The anatomy of a DQG certificate for triplet AsH, (6e, 5o)

The bond length is set to 1.54 Å. H is the Coulomb Hamiltonian of 6 electrons in the 5 natural orbitals of a ³A₂ CASSCF/cc-pVTZ solution, with 14 inner orbitals (7 a₁, 1 a₂, 3 b₁, 3 b₂) kept full. This finite model is defined by its integrals in double precision, and its lower bounds say nothing about the continuum.

Orbitals (C2v labels; main atomic weights):
1 (a₁): As 4sσ
2 (a₁): σ; As 4p 51%, H 1s 47%
3 (b₁), 4 (b₂): As 4pπ
5 (a₁): σ*; H 1s 45%, As 4p 44%

The determinant Φ with occupations |22110⟩ and unpaired spins up lies at −2234.8002 hartree. E is H's lowest triplet eigenvalue, in millihartree (mEh) from there, and −E will be called the correlation energy. Which spin and symmetry blocks of the D, Q and G conditions carry the lower bound, and which squares hold its slack?

Energy bounds are rounded outwards (lower ones down, upper ones up). The gaps and percentages that follow come from the printed numbers, except the channels' shares in Φ and Ψ, which are rounded to add up to 100%.

⟨H⟩ is linear in the one- and two-electron density matrices (the moments), so its minimum under conditions that every state obeys is a lower bound, here certified in interval arithmetic. The minimizing moments are called the optimum. With annihilators a, occupations n = a†a and their total N, ⟨B†B⟩ ≥ 0 for any linear combination B of monomials aa (D), a†a† (Q) or a†a (G). For aaa (T1) or a†aa (T2), the three-electron terms cancel in ⟨B†B + BB†⟩ ≥ 0. T2′ is ⟨B†B + CC†⟩ ≥ 0, where C is of type a†aa and B adds single annihilators to it. The moments are averaged over the triplet (Φ's and Ψ's below, too), and obey the sum rules ⟨S²⟩ = 2 and ⟨X(N − 6)⟩ = 0 for X = 1 or a†a. So the 6 electrons form 5 singlet and 10 triplet pairs, and the 4 holes 2 and 4. The singlet operators are P(p,q) = (a_p↑a_q↓ + a_q↑a_p↓)/√2, P(p,p) = a_p↑a_p↓ and C(p,q) = (a†_p↑a_q↑ + a†_p↓a_q↓)/√2, and the triplets are represented by R(p,q) = a_p↑a_q↑ and M(p,q) = a†_p↑a_q↓. Each condition thus splits into a singlet and a triplet channel, which are matrices with a row for each operator.

Full CI (12 ³A₂ functions) gives a state Ψ with the leading weights |22110⟩ 0.978, |20112⟩ 0.015, |12111⟩ 0.0036, |21111⟩ 0.0021, |02112⟩ 0.00067 and occupations 1.995, 1.968, 1.000, 1.000, 0.037. Ψ proves E ≤ −21.0445 and is numerically exact, so a lower bound's gap to that is its own slack. DQG gives E ≥ −24.64 in 0.03 s, a gap of 3.5955 mEh, or 17% of the correlation energy.

The multipliers found write H − L = Σ w B†B, with L the bound and w ≥ 0 in mEh, up to the sum rules and the spin average. So in Φ the squares add up to −L = 24.64 mEh. These are the largest, with the leading terms of each normalized B (all such details are uncertified).
block | terms of B that annihilate Φ | its other terms | w | ⟨B†B⟩ in Φ | product
G triplet A₁ | 0.68 M(2,5) + 0.61 M(1,5) + 0.27 M(2,2) + … | −0.08 M(5,2) − 0.05 M(3,3) − 0.05 M(4,4) − 0.02 M(5,1) | 883 | 0.0097 | 8.57
G singlet A₁ | 0.55 C(2,5) − 0.40 C(1,2) − 0.36 C(5,5) + … | 0.36 C(3,3) + 0.36 C(4,4) − 0.30 C(2,2) + 0.07 C(5,2) − 0.07 C(1,1) + … | 427 | 0.0057 | 2.43
D singlet A₁ | 0.97 P(5,5) + … | 0.13 P(2,2) + 0.04 P(1,1) + … | 126 | 0.017 | 2.14
Q singlet A₁ | 0.69 P†(1,5) − 0.44 P†(1,1) + 0.42 P†(2,5) + … | −0.07 P†(5,5) | 440 | 0.0049 | 2.16
That is 62% of the sum.

In Ψ they add up to the gap, and the bound would be exact if every B annihilated Ψ. These are the largest there.
block | terms of B that annihilate Φ | its other terms | w | ⟨B†B⟩ in Ψ | product
G triplet A₁ | 0.65 M(5,5) + 0.45 M(2,5) − 0.37 M(1,5) + … | −0.06 M(5,2) + 0.02 M(5,1) + … | 374 | 0.0016 | 0.598
G triplet A₁ | 0.68 M(2,5) + 0.61 M(1,5) + 0.27 M(2,2) + … | −0.08 M(5,2) − 0.05 M(3,3) − 0.05 M(4,4) − 0.02 M(5,1) | 883 | 0.00059 | 0.521
G singlet A₁ | 0.55 C(2,5) − 0.40 C(1,2) − 0.36 C(5,5) + … | 0.36 C(3,3) + 0.36 C(4,4) − 0.30 C(2,2) + 0.07 C(5,2) − 0.07 C(1,1) + … | 427 | 0.00089 | 0.380
G triplet A₁ | 0.69 M(5,5) − 0.54 M(2,5) + 0.44 M(1,5) + … | 0.08 M(5,2) − 0.02 M(5,1) + … | 215 | 0.0014 | 0.301
That is 50% of the sum.

Each channel's share of those two sums, over all its squares before rounding, and the bound without it:
channel | rows | in Φ | in Ψ | E ≥ without it | factor on the gap
D singlet | 15 | 9% | 1% | −25.80 | ×1.32
D triplet | 10 | < 1% | < 1% | −24.64 | ×1.00
Q singlet | 15 | 24% | 16% | −47.5 | ×7.36
Q triplet | 10 | 2% | 14% | −24.98 | ×1.09
G singlet | 25 | 18% | 29% | −26.70 | ×1.57
G triplet | 25 | 47% | 40% | −29.27 | ×2.29

Without the Q singlet, the optimum violates Q, for example on orbitals 1 [As 4sσ] and 3 [As 4pπ]. Take B₁ = a†₁↑a†₁↓ and B₂ = a†₃↑a†₃↓.
rounded mean of | Ψ | optimum
B₁†B₁ = (1−n₁↑)(1−n₁↓) = 1 − n₁↑ − n₁↓ + n₁↑n₁↓ | 0.001 | 0.018
B₂†B₂ = (1−n₃↑)(1−n₃↓) = 1 − n₃↑ − n₃↓ + n₃↑n₃↓ | 0.000 | −0.006
B₁†B₂ = a₁↓a₁↑a†₃↑a†₃↓ = a†₃↑a†₃↓a₁↓a₁↑ | 0.000 | −0.098
The last column's −0.006 for B₂ is already impossible, and the cross term makes it worse. For B = B₁ + B₂, ⟨B†B⟩ = 0.018 − 0.006 − 2×0.098 = −0.184, against 0.001 in Ψ.

Without the G triplet, the optimum violates G, for example on orbital 5 [σ*]. For B = a†₅↑a₅↓, B†B = (1−n₅↑)n₅↓ = n₅↓ − n₅↑n₅↓ has the mean 0.003 in Ψ, but −0.006 in that optimum.

Without the D singlet, the optimum violates D, for example on orbitals 3 [As 4pπ] and 5 [σ*]. Take B₁ = a₅↓a₅↑ and B₂ = a₃↓a₃↑.
rounded mean of | Ψ | optimum
B₁†B₁ = n₅↑n₅↓ | 0.016 | 0.019
B₂†B₂ = n₃↑n₃↓ | 0.000 | 0.007
B₁†B₂ = a†₅↑a†₅↓a₃↓a₃↑ | 0.000 | −0.032
In the last column the cross term's size exceeds the Cauchy–Schwarz limit √(0.019×0.007) = 0.012. For B = B₁ + B₂, ⟨B†B⟩ = 0.019 + 0.007 − 2×0.032 = −0.038, against 0.016 in Ψ.

Without the Q triplet, the optimum violates Q, for example on orbitals 1 [As 4sσ] and 5 [σ*]. For B = a†₁↑a†₅↑, B†B = (1−n₁↑)(1−n₅↑) = 1 − n₁↑ − n₅↑ + n₁↑n₅↑ has the mean 0.0012 in Ψ, but −0.0004 in that optimum.

Dropping a single symmetry block of G gives these lower bounds, and factors on the gap.
symmetry | rows | singlet | triplet
A₁ | 11 | −25.92 (×1.36) | −29.27 (×2.29)
A₂ | 2 | −24.64 (×1.00) | −24.64 (×1.00)
B₁ | 6 | −24.87 (×1.06) | −24.64 (×1.00)
B₂ | 6 | −24.87 (×1.06) | −24.64 (×1.00)

Adding three-index channels to DQG, one at a time:
added | rows | E ≥ | gap closed | seconds
T1 doublet | 40 | −21.630 | 84% | 0.04
T1 quartet | 10 | −24.48 | 4.5% | 0.03
T2′ doublet | 130 | −21.0547 | 99.7% | 0.07
T2′ quartet | 50 | −22.946 | 47% | 0.04
all four | 230 | −21.0543 | 99.7% | 0.1